Elementary eigenfunctions of BHe⁶⁺ at E = −1/2

An electron in ℝ³ has H = −½Δ − 5/r_A − 2/r_B in atomic units, with A and B fixed R apart. In ξ = (r_A+r_B)/R and η = (r_B−r_A)/R, some eigenfunctions are an exponential times a polynomial. At which distances does that happen for axial angular momentum 2 and energy −1/2? Which levels are these, and what bounds follow at other R?

Bounds are rounded outwards (lower ones down, upper ones up). Slacks come from the printed bounds.

Put p = (1/2)R and ψ = (x+iy)²f(ξ)g(η), with AB along z. Then 2r_Ar_B(H + 1/2) acts on fg as X + Y, where
X = −(ξ²−1)∂² − 6ξ∂ + p²(ξ²−1) − 14pξ and Y = −(1−η²)∂² + 6η∂ + p²(1−η²) − 6pη,
the last coefficients being R times the charges' sum 7 and difference 3. A solution needs Xf = αf and Yg = −αg. With s = ξ − 1, X acts as follows on the powers of s that multiply e^(−ps):
1 → −8p − 8ps,
s → −6 + (−4p − 6)s − 6ps²,
s² → −16s − 14s² − 4ps³,
s³ → −30s² + (4p − 24)s³ − 2ps⁴,
s⁴ → −48s³ + (8p − 36)s⁴.
So it keeps polynomials of degree 4. In w = −η − 1, −Y has the same form, and keeps those of degree 0:
1 → 0.

The constant forces α = 0. The leading minors of minus the 5×5 tridiagonal matrix are
8p,
32p²,
−320p²,
−2560p³ − 7680p²,
20480p⁴ − 276480p².
The last vanishes, for p ≠ 0, exactly when 2p² − 27 = 0. That has one positive root. The zeros of f on ξ > 1 and of g on |η| < 1 then say which level it is, by Sturm's theorem, and it is named after its united-atom limit.

p ≈ 3.674, R₀ in [7.3484, 7.3485], α = 0: f ≈ (ξ+0.74)(ξ−1.28)(ξ−1.77)(ξ−2.58)e^(−pξ) has 3 nodes and g ≈ e^(pη) has no node, so this is 6dδ.

By the virial theorem the product RE falls along a level as R grows. So (−1/2)R₀/R is a lower bound at every R < R₀, and an upper bound at every R > R₀. Here it is beside enclosures from long Laguerre and Legendre series with proved tails, the slack being its distance from their nearer end:
level | R | bound | enclosure | slack/(−E)
6dδ | 7 | E ≥ −0.5249 | [−0.5043, −0.5042] | 4.1%
6dδ | 8 | E ≤ −0.4592 | [−0.4927, −0.4926] | 6.8%